Sum-rule bounds on the polarizability of HBS

HBS is linear, in the order H–B–S along z. It has B–H = 1.19 Å and B–S = 1.61 Å. Ĥ is the Coulomb Hamiltonian of 8 electrons (14 more are frozen) in 8 orbitals: 6σ² 7σ² 2π⁴ of Hartree–Fock (RHF) in aug-cc-pVDZ, and the 4 virtual combinations spanning their coupled response to an electric field along x. Its rounded integrals define a finite-basis problem, not the continuum one. Energies are in Eh, with totals counted from E(RHF) = −422.817 Eh. The Fock levels are 6σ −0.658 (48% on B), 7σ −0.520 (71% on S), 2π −0.402 (76% on S), v₁ 0.102, v₂ 0.178, v₃ 0.293 and v₄ 0.322. Percentages are uncertified weights of orbitals on atoms and, below, of vectors in excitations i → a of the RHF determinant (only the largest are listed).

ψ is the lowest of 480 ¹A₁ states (in C₂v). An excited state n, at ω above it, has strength s = |⟨n|X|ψ⟩|², where X sums the electrons' coordinates. Bound α_xx = 2Σs/ω in atomic units, from the sums m_k = Σsωᵏ, which are expectation values in ψ, and a sharp floor under ω. Bounds are rounded outwards. Widths are taken from the printed bounds; other table entries, intermediate steps and diagnostics use unrounded values.

X takes ψ into 444 excited ¹B₁ states, as 41% 2π → v₂, 21% 2π → v₃ and 17% 6σ → v₁. The lowest (68% 2π → v₂) has ω ≥ Δ = 0.360. Both ψ and Δ come from an untimed diagonalization, and are then verified. The sums are m₀ = 6.81076, m₁ = 3.50039, m₂ = 1.85865 and m₃ = 1.01827. Putting every ω at Δ gives Unsöld's α_xx ≤ 2m₀/Δ = 13.622/0.360 ≈ 37.9. The mean is a₁ = m₁/m₀ = 0.51395, so by convexity α_xx ≥ 13.622/0.51395 ≈ 26.5. With the variance b₁² = m₂/m₀ − a₁² ≈ 0.00875, the worst case is a 2×2 matrix with elements a₁, b₁ and a* that has one level at Δ. That needs a* = 0.360 + 0.00875/(0.51395 − 0.360) ≈ 0.417, so α_xx ≤ 13.622/(0.51395 − 0.00875/0.4169) ≈ 27.7. From m₃ the true element is a₂ ≈ 0.5430, and 13.622/(0.51395 − 0.00875/0.5430) ≈ 27.36 is a lower bound again. In general the sums through m_2k fix k Lanczos steps, and α_xx = 2m₀/(a₁ − b₁²/(a₂ − b₂²/…)). As the derivatives of 1/ω alternate in sign, this is too low when cut off after a_k (Gauss), and too high when closed by the a* that puts a pole at Δ (Radau):
k | a_k | b_k | a* | α_xx ≥ | ≤ | width/middle
1 | 0.5139 | 0.09356 | 0.4169 | 26.5 | 27.7 | 4.4%
2 | 0.5430 | 0.2558 | 0.8786 | 27.36 | 27.51 | 0.55%
3 | 1.339 | 0.4605 | 0.8209 | 27.449 | 27.474 | 0.091%
4 | 1.169 | 0.4915 | 1.054 | 27.4652 | 27.4699 | 0.017%

The 4 steps take 0.4 ms. At k = 2, Gauss puts the rounded strengths 3.928 at 0.434 and 2.883 at 0.623, and Radau 1.560 at 0.360, 5.196 at 0.555 and 0.054 at 1.021. The uncertified spectrum's main lines are 0.864 at 0.360 (68% 2π → v₂), 3.03 at 0.516 (56% 6σ → v₁) and 2.02 at 0.614 (74% 7σ → v₄). Radau's pole at Δ gives 32% of its bound, and the real level 17% of α_xx. The upper side has 24% of the unrounded slack. The oscillator strengths sum to 2m₁ = 7.00, against 8 active electrons.

For comparison, coupled Hartree–Fock with all electrons and all of aug-cc-pVDZ gives α_xx = 28.2 (uncertified). At a frequency ν < 0.360, 2/ω becomes 1/(ω − ν) + 1/(ω + ν). At k = 4, the ν² coefficient of α_xx lies in [125.38, 125.90], and α_xx(ν) in:
ν | k = 1 | k = 2 | k = 4
0.11 | [27.7, 29.4] | [28.90, 29.17] | [29.087, 29.101]
0.22 | [32.4, 36.8] | [34.9, 36.2] | [35.74, 35.88]
0.32 | [43.2, 74.1] | [52.2, 69.5] | [60.4, 65.8]

Changing B–S from 1.61 Å, with new orbitals:
B–S | Δ | m₀ | a₁ | b₁ | α_xx at k = 1 | at k = 4
1.40 Å | 0.394 | 6.453 | 0.5373 | 0.0748 | [24.01, 24.61] | [24.5102, 24.5126]
1.90 Å | 0.303 | 7.134 | 0.4857 | 0.113 | [29.3, 31.7] | [31.180, 31.192]

So α_xx rises at each step from 1.40 Å to 1.90 Å.